Is Seidl's plan optimal for three electrons with a softened Coulomb repulsion?

On a continuous line, the unit cells from x = 0 to 8 have constant densities ρ = A 0.05, B 0.1, C 0.15, D 0.2, E 0.3, F 0.45, G 0.8, H 0.95. Pairs at distance d repel with w = 1/√(d² + 12.25). V is the least mean repulsion of any plan, a joint distribution of the 3 positions with density ρ.

Bounds on V are rounded outwards (lower ones down, upper ones up), and percentages come from the printed numbers. Numbers after “at least” are rounded down, and those after “within” up, as is the constant κ.

With ∫xρ = 17.4 and ∫x²ρ = 110.80, the mean d² of a pair is at most (110.80 − 302.76/3) = 9.88, which would need a fixed centre of mass. As w is falling and convex in d², V ≥ 0.637.

The running totals of ρ are 0.05, 0.15, 0.3, 0.5, 0.8, 1.25, 2.05, 3. Seidl's plan puts particles where they reach t, t + 1 and t + 2, for t uniform in (0, 1), moving linearly through
t | positions | repulsion, at the unrounded positions
0 | 0, 5.44, 6.94 | 0.546
0.05 | 1, 5.56, 7 | 0.582
0.15 | 2, 5.78, 7.11 | 0.623
0.25 | 2.67, 6, 7.21 | 0.651
0.3 | 3, 6.06, 7.26 | 0.667
0.5 | 4, 6.31, 7.47 | 0.712
0.8 | 5, 6.69, 7.79 | 0.753
1 | 5.44, 6.94, 8 | 0.767
Integrating over t gives V ≤ 0.6947319. The plan would be optimal if w were convex in d, but w is concave below d ≈ 2.47. The tangent at d = 4.46 stays under w down to 0, and using it on that stretch makes w convex and gives V ≥ 0.6700164. The two differ because neighbours come within 1.07.

A plan on cell centres becomes a continuous one, with the same distances, when all particles slide together across their cells. This one gives V ≤ 0.6951:
probability | cells | d | repulsion, rounded
0.05 | AFH | 5, 7, 2 | 0.16385 + 0.12778 + 0.24807 = 0.53970
0.05 | BGG | 5, 5, 0 | 0.16385 + 0.16385 + 0.28571 = 0.61341
0.05 | BGH | 5, 6, 1 | 0.16385 + 0.14396 + 0.27472 = 0.58253
0.15 | CGH | 4, 5, 1 | 0.18814 + 0.16385 + 0.27472 = 0.62671
0.2 | DGH | 3, 4, 1 | 0.21693 + 0.18814 + 0.27472 = 0.67979
0.3 | EGH | 2, 3, 1 | 0.24807 + 0.21693 + 0.27472 = 0.73972
0.2 | FFH | 0, 2, 2 | 0.28571 + 0.24807 + 0.24807 = 0.78185

For a lower bound, take any plan and round each coordinate up or down at random, independently and without bias, to a mesh of spacing h. That adds a variance of h²/6 on average, so if w″ ≤ κ the repulsion rises by at most κh²/6 for each pair, or κh²/2 in all. Here w″ peaks at d² = 18.375, and κ = 0.00473 suffices. Whatever the plan, each cell's weight goes equally to its ends, giving node occupations m. So for any potential u on the nodes, the rounded plan costs at least the mesh bound, Σmu + min(repulsion − Σu), minimized over all their configurations. For h = 1, with an optimal u rounded:
x = 0, 1, 2, 3, 4, 5, 6, 7, 8: m = 0.025, 0.075, 0.125, 0.175, 0.25, 0.375, 0.625, 0.875, 0.475; u = 0, 0.0361, 0.0803, 0.1288, 0.1864, 0.2419, 0.262, 0.2487, 0.2001
Rounded down, Σmu is 0.64900 and the minimum is 0.03567, with particles at 5, 5 and 8.

Finer meshes, with upper bounds from sliding plans across cells of side h (the best of which stands for V in gap/V), give
h | nodes | mesh bound | κh²/2, rounded up | V ≥ | V ≤ | gap/V | time
1 | 9 | 0.6846 | 0.0024 | 0.6822 | 0.6951 | 1.9% | 0.02 s
1/2 | 17 | 0.68909 | 0.00060 | 0.68849 | 0.69147 | 0.43% | 0.01 s
1/4 | 33 | 0.68999 | 0.00015 | 0.68984 | 0.69062 | 0.11% | 0.03 s
1/8 | 65 | 0.690219 | 0.000037 | 0.690182 | 0.690377 | 0.028% | 0.06 s
1/16 | 129 | 0.690282 | 0.000010 | 0.690272 | 0.690322 | 0.0072% | 0.3 s
1/32 | 257 | 0.6902973 | 0.0000024 | 0.6902949 | 0.6903072 | 0.0018% | 2 s

In the finest mesh plan, particles can coincide, and the centre of mass has variance 0.24, against 0.49 in Seidl's. A particle's mean distance to its nearest neighbour, by its cell, is (uncertified)
cell | A | B | C | D | E | F | G | H
Seidl's plan | 5.00 | 4.17 | 3.44 | 2.69 | 2.00 | 1.46 | 1.16 | 1.18
mesh plan | 5.56 | 4.72 | 4.17 | 3.22 | 1.76 | 0.51 | 0.80 | 1.25

The best of these bounds are 0.6902949 ≤ V ≤ 0.6903072, so Seidl's plan is too high by at least 0.64%. Changing the range in w = 1/√(d² + s), and taking the better of the mesh h = 1/16 and the bounds from Seidl's plan:
s | V ≥ | V ≤ | Seidl's plan | which is
1 | 1.29912 | 1.29945 | 1.29945 | within 0.026%, but not proved optimal
4 | 0.98199 | 0.98215 | 0.98319 | too high by at least 0.10%
30.25 | 0.48703 | 0.48706 | 0.49016 | too high by at least 0.63%
110.25 | 0.274905 | 0.274909 | 0.275921 | too high by at least 0.36%